Bottom of the lowest band, from local energies, in a rectangular lattice with plane group p2gg

A particle in the infinite continuum has H = −∇² + V, where

V = 0.6 C₁ − 0.3 C₂
C₁ = cos x cos y
C₂ = sin x sin 2y

The coordinates are the phases bᵢ·r of the cell's reciprocal basis, so ∇² = ∂x² + 0.5∂y², with energies in units of ħ²b₁²/2m. Reciprocal vectors G = (h, j) have integer entries, and |G|² = h² + 0.5j². Bound the least energy E₀, which is measured from V's mean.

Bounds are rounded outwards (lower ones down, upper ones up). Percentages come from the printed numbers.

Term by term V ≥ −(0.6×1 + 0.3×1) = −0.9, and subdividing the cell proves V ≥ v = −0.601. To improve on E₀ ≥ −0.601, write H = (∇ + ∇S)†·(∇ + ∇S) + ε, with S real and periodic. Here ε = V + ∇²S − |∇S|² is the local energy of exp(−S). The first term is nonnegative and annihilates exp(−S), so min ε ≤ E₀ ≤ max ε (Barta).

Build S from C₁ and C₂. Each symmetrized wave C below has −∇²C = tC, so its coefficient in ∇Cᵢ·∇Cⱼ is that in CᵢCⱼ times (tᵢ + tⱼ − t)/2.

wave | t | size at most
C₁ | 1.5 | 1
C₂ | 3 | 1
C₃ = cos 2y | 2 | 1
C₄ = cos 2x | 4 | 1
C₅ = sin 2x sin y | 4.5 | 1
C₆ = cos 2x cos 2y | 6 | 1
C₇ = cos 4y | 8 | 1
C₈ = sin 2x sin 3y | 8.5 | 1
C₉ = cos 2x cos 4y | 12 | 1

C₁² = 1/4 + (1/4) C₃ + (1/4) C₄ + (1/4) C₆, so |∇C₁|² = 3/8 + (1/8) C₃ − (1/8) C₄ − (3/8) C₆
C₁C₂ = (1/4) C₅ + (1/4) C₈, so ∇C₁·∇C₂ = −(1/2) C₈
C₂² = 1/4 − (1/4) C₄ − (1/4) C₇ + (1/4) C₉, so |∇C₂|² = 3/4 − (1/4) C₄ + (1/4) C₇ − (3/4) C₉

For S = s₁C₁ + s₂C₂, ε has mean −0.375 s₁² − 0.75 s₂², and its terms include C₁ times 0.6 − 1.5 s₁ and C₂ times −0.3 − 3 s₂.

The coefficients 0.4 and −0.1 would make ∇²S cancel V. Taking just that, S = 0.4 C₁ − 0.1 C₂ gives
ε = −0.0675 − 0.02 C₃ + 0.0225 C₄ + 0.06 C₆ − 0.0025 C₇ − 0.04 C₈ + 0.0075 C₉.
The waves add up to at most 0.15250 in size, so E₀ ≥ −0.2200.

Tuned for the true minimum, S = 0.33 C₁ − 0.086 C₂ gives
ε = −0.0463845 + 0.105 C₁ − 0.042 C₂ − 0.0136125 C₃ + 0.0154615 C₄ + 0.0408375 C₆ − 0.001849 C₇ − 0.02838 C₈ + 0.005547 C₉.
Subdivision proves −0.1463 ≤ ε ≤ 0.106 everywhere.

Since min ε is concave in S, it can be maximized numerically, and then proved by subdivision. The listed waves join S in order of their terms' sizes in the last ε above. The shortfall is measured from the upper end of −0.0662468 ≤ E₀ ≤ −0.0662467, which Ritz's method and a Schur complement give in 462 fully symmetric functions (the ground state is positive, so it has that symmetry).

waves in S | rounded coefficients of C₁, C₂ | E₀ ≥ | relative shortfall | time
C₁ and C₂ | 0.33, −0.087 | −0.1463 | 121% | 26 ms
+ C₆, C₈ | 0.38, −0.095 | −0.0962 | 45% | 19 ms
+ C₃, C₄, C₉ | 0.39, −0.099 | −0.0766 | 16% | 42 ms
+ C₅, C₇ | 0.39, −0.099 | −0.0754 | 14% | 53 ms
+ 9 more from the previous row's ε | 0.39, −0.099 | −0.06723 | 1.5% | 0.1 s
+ 18 more from the previous row's ε | 0.40, −0.099 | −0.066295 | 0.073% | 0.3 s

Second-order perturbation theory gives −0.6²×(1/4)/1.5 − 0.3²×(1/4)/3 ≈ −0.06750, which is provably too low, by about 1.9% of |E₀|.

Scale V by λ, and compare the first row's bound and relative shortfall with those of the Schur complement on the 4 functions of least t, which lowers λV among the rest to a floor proved afresh for each λ. Barta's bounds use the unrounded coefficients.

λ | E₀ at most | floor of λV | rounded coefficients in S | Barta | Schur
0.25 | −0.004213692 | −0.151 | 0.098, −0.025 | −0.01104 (162%) | −0.004213780 (0.0021%)
1 | −0.0662467 | −0.601 | 0.33, −0.087 | −0.1463 (121%) | −0.066336 (0.13%)
4 | −0.864 | −2.41 | 0.84, −0.24 | −1.222 (41%) | −0.915 (5.9%)
16 | −6.34 | −9.61 | 1.8, −0.58 | −6.97 (9.9%) | −8.53 (35%)

Barta's bound is the higher only at λ = 16.